Moment hierarchy for the spin-2 Heisenberg model on a 1/4-depleted simple cubic lattice, J = (1, 1, 1, 1)

Spins 2 sit on an infinite simple cubic lattice with 1/4 of its sites removed. Its 3D cell has six sites (A1, A2, B, C1, C2, D), and C2(1,0,0) is C2 shifted by (1,0,0) cells. Each cell's twelve bonds form four symmetry classes:
class 1, J₁ = 1: A1–C2, A1–C2(1,0,0), A2–C1, A2–C1(−1,0,0) (making chains)
class 2, J₂ = 1: A1–B, A1–B(1,0,0), A2–B(0,−1,0), A2–B(1,−1,0) (making one-dimensional strands)
class 3, J₃ = 1: A1–D(0,1,−1), A2–D (making three-site paths)
class 4, J₄ = 1: A1–C1, A2–C2 (making dimers)
H = Σ J Sᵢ·Sⱼ counts each bond once, with ħ = 1. Bound the ground-state energy per site, e.

Bounds and proved ranges are rounded outwards (lower ends down, upper ends up), and a tiny safety margin can shift even round values. Gaps and percentages come from the printed numbers.

Let c₁, c₂, c₃, c₄ be the means of ⟨S·S⟩ over each class. Then e = (2/3)c₁ + (2/3)c₂ + (1/3)c₃ + (1/3)c₄. Squares give a first bound. Their four-spin terms cancel by S×S = iS, and an unbonded pair is given its extreme S·S.
Let S be A1's spin, and L₁ the sum over C2, C2(1,0,0), L₂ the sum over B, B(1,0,0), L₃ the spin of D(0,1,−1) and L₄ the spin of C1. For U = −13S − 2L₁ − 2L₂ − 2L₃ − 2L₄ + iS×(L₁ + L₂ + L₃ + L₄) and V = 26 + S·(L₁ + L₂ + L₃ + L₄),
  0 ≤ U†·U + V² = 1690 + 125S·L₁ + 125S·L₂ + 125S·L₃ + 125S·L₄ + 10L₁² + 20L₁·L₂ + 20L₁·L₃ + 20L₁·L₄ + 10L₂² + 20L₂·L₃ + 20L₂·L₄ + 10L₃² + 20L₃·L₄ + 10L₄².
On average S·L₁ = 2c₁, S·L₂ = 2c₂, S·L₃ = c₃, S·L₄ = c₄, L₁² ≤ 20, L₁·L₂ ≤ 16, L₁·L₃ ≤ 8, L₁·L₄ ≤ 8, L₂² ≤ 20, L₂·L₃ ≤ 8, L₂·L₄ ≤ 8, L₃² = 6, L₃·L₄ ≤ 4 and L₄² = 6, so 250c₁ + 250c₂ + 125c₃ + 125c₄ ≥ −3250.
Multiplying by 0.002667 gives e ≥ −8.66775 + R, with the remainder R = −0.00009 c₁ − 0.00009 c₂ − 0.00005 c₃ − 0.00005 c₄ (rounded away from zero). Since c₁ ≤ 4, c₂ ≤ 4, c₃ ≤ 4 and c₄ ≤ 4, R ≥ −0.00112. So e ≥ −8.6689.

Any state bounds e from above. These repeat a unit along the given cell vectors, perhaps with commuting or disjoint gates on top, so that interval arithmetic can evaluate them on the infinite lattice.
optimized unit | repeated by | e ≤
six unentangled spins | (1,0,0) (0,1,0) (0,0,1) | −8 + 10⁻⁶
six spins with 12 commuting gates exp(−iθSᶻSᶻ), one a bond, in local axes | (1,0,0) (0,1,0) (0,0,1) | −8.4509
one 6-site cluster | (1,0,0) (0,1,0) (0,0,1) | −8.2470
one 6-site cluster joined by two 2-site gates | (1,0,0) (0,1,0) (0,0,1) | −8.3387

The matrix ⟨P†Q⟩ over any list of operators is positive semidefinite in every state. A ground state averaged over symmetries keeps its energy, so entries can be equated under translations and 4 point operations, and many vanish or coincide by spin symmetries and time reversal. Optimizing over the remaining entries, or moments, is a semidefinite program, whose dual certificate is verified in interval arithmetic. Lists are centred on A1, B, C1 and D, with 1 included, and reach is the sum of an operator's sites' distances from the centre, in bonds. For example, with A1, C2, B as sites 0 to 2, the matrix's real part, summed over components, includes
P \ Q | S₀ | S₁ | S₂ | iS₀×S₁ | iS₀×S₂
S₀ | 6 | c₁ | c₂ | −c₁ | −c₂
S₁ | c₁ | 6 | ⟨S₁·S₂⟩ | c₁ | 0
S₂ | c₂ | ⟨S₁·S₂⟩ | 6 | 0 | c₂
iS₀×S₁ | −c₁ | c₁ | 0 | 36 − c₁ − ⟨(S₀·S₁)²⟩ | 6⟨S₁·S₂⟩ − Re⟨(S₀·S₁)(S₀·S₂)⟩
iS₀×S₂ | −c₂ | 0 | c₂ | 6⟨S₁·S₂⟩ − Re⟨(S₀·S₁)(S₀·S₂)⟩ | 36 − c₂ − ⟨(S₀·S₂)²⟩

rung | operators added (how many at each centre) | moments | e ≥ | relative gap to −8.4509 | uncertified c₁, c₂, c₃, c₄ | seconds
1 | Sᵢ to reach 1 (7+5+4+3) | 18 | −12.0001 | 42% | −6.00, −6.00, −6.00, −6.00 | <0.1
2 | Sᵢ to reach 2 (15+21+16+13) | 79 | −12.0001 | 42% | −6.00, −6.00, −6.00, −6.00 | <0.1
3 | Sᵢ·Sⱼ on bonds to reach 1 (6+4+3+2) | 98 | −12.0001 | 42% | −6.00, −6.00, −6.00, −6.00 | <0.1
4 | Sᵢ×Sⱼ on bonds to reach 3 (19+24+18+12) | 307 | −8.7883 | 4.0% | −4.40, −4.34, −4.48, −4.40 | 0.1
5 | rank-2 SᵢSⱼ on bonds to reach 1 (6+4+3+2) | 307 | −8.7883 | 4.0% | −4.40, −4.34, −4.48, −4.40 | 0.1
6 | products of spins two steps apart to reach 2 (69+66+45+33) | 1146 | −8.5683 | 1.4% | −4.30, −4.23, −4.35, −4.30 | 0.9
7 | three-spin products to reach 2 (60+24+12+4) | 1318 | −8.5631 | 1.3% | −4.30, −4.23, −4.34, −4.30 | 1
8 | Sᵢ to reach 3 (43+35+30+27); Sᵢ·Sⱼ on bonds to reach 3 (19+24+18+12); rank-2 SᵢSⱼ on bonds to reach 3 (19+24+18+12); three-spin products to reach 3 (112+104+72+44) | 3994 | −8.5514 | 1.2% | −4.29, −4.22, −4.33, −4.29 | 18
Rank 2 is the symmetric traceless part of the tensor product, and pairs two steps apart get all three products. Three-spin products live on connected triples, as Sᵢ(Sⱼ·Sₖ) and Sᵢ·(Sⱼ×Sₖ). The levels of a six-arm star require 2c₁ + 2c₂ + c₃ + c₄ ≥ −26, but rungs 1, 2, 3, 4 and 5 have −36.00, −36.00, −36.00, −26.36 and −26.36. Rung 6 has −25.71.

Starting from rung 7's −8.5631, each group of operators is either dropped or extended by one shell, and the extensions' gains were used to choose rung 8:
operators | e ≥ if dropped | next reach (how many) | moments | e ≥ if extended
Sᵢ | −8.6704 | 3 (43+35+30+27) | 1935 | −8.5590
Sᵢ·Sⱼ on bonds | −8.5760 | 3 (19+24+18+12) | 1581 | −8.5628
Sᵢ×Sⱼ on bonds | −8.7557 | 5 (54+50+41+36) | 2704 | −8.5581
rank-2 SᵢSⱼ on bonds | −8.5631 | 3 (19+24+18+12) | 1581 | −8.5631
products of spins two steps apart | −8.6271 | not run | – | –
three-spin products | −8.5683 | 3 (112+104+72+44) | 2836 | −8.5532
Dropping Sᵢ×Sⱼ on bonds costs most, 0.1926 or 172% of that rung's gap. Of the extensions that were run, that of three-spin products gains most, 0.0099 or 8.8% of that rung's gap.

Rung 8 raises the −8.6689 worked out above to −8.5514, with a separate certificate that isn't printed. So −8.5514 ≤ e ≤ −8.4509, which is 0.4509 to 0.5514 below the unentangled state's −8. Quantum Monte Carlo on 768 sites at temperature 1/20 gives an uncertified −8.5249 ± 0.0012, 26% of the way from the lower bound to the upper. Minimizing and maximizing a mean under rung 7 and e ≤ −8.4509 bounds it too.
symmetry-averaged mean | rung 8, uncertified | best trial state | proved range
c₁ | −4.290 | −4.231 | −4.544 to −3.914
c₂ | −4.224 | −4.177 | −4.402 to −3.889
c₃ | −4.333 | −4.305 | not run
c₄ | −4.293 | −4.231 | −4.778 to −3.662
S·S on A1–A2 (2 steps) | 3.784 | not run | 2.897 to 3.986
S·S on A1–A1(1,0,0) (2 steps) | 3.766 | not run | 3.060 to 3.993
S·S on A1–C1(1,0,0) (3 steps) | −3.791 | not run | −4.293 to −2.947
S·S on A1–C2(0,1,0) (3 steps) | −3.744 | not run | not run
S·S on A1–A1(0,1,0) (4 steps) | 3.712 | not run | not run

At other values of the spin S, rung 7 and a state with commuting gates, its repeating unit and angles chosen afresh for each row, give these bounds, beside the rung's uncertified means, all divided by S²:
S | e/S² ≥ | e/S² ≤ | relative gap | c₁ | c₂ | c₃ | c₄ | S·S on A1–A2
1/2 | −2.6028 | −2.4858 | 4.7% | −1.32 | −1.24 | −1.37 | −1.32 | 0.78
1 | −2.2902 | −2.2313 | 2.6% | −1.15 | −1.12 | −1.18 | −1.16 | 0.89
3/2 | −2.1898 | −2.1516 | 1.8% | −1.10 | −1.08 | −1.12 | −1.10 | 0.92
5/2 | −2.1119 | −2.0897 | 1.1% | −1.06 | −1.04 | −1.07 | −1.06 | 0.95
3 | −2.0928 | −2.0744 | 0.89% | −1.05 | −1.04 | −1.06 | −1.05 | 0.96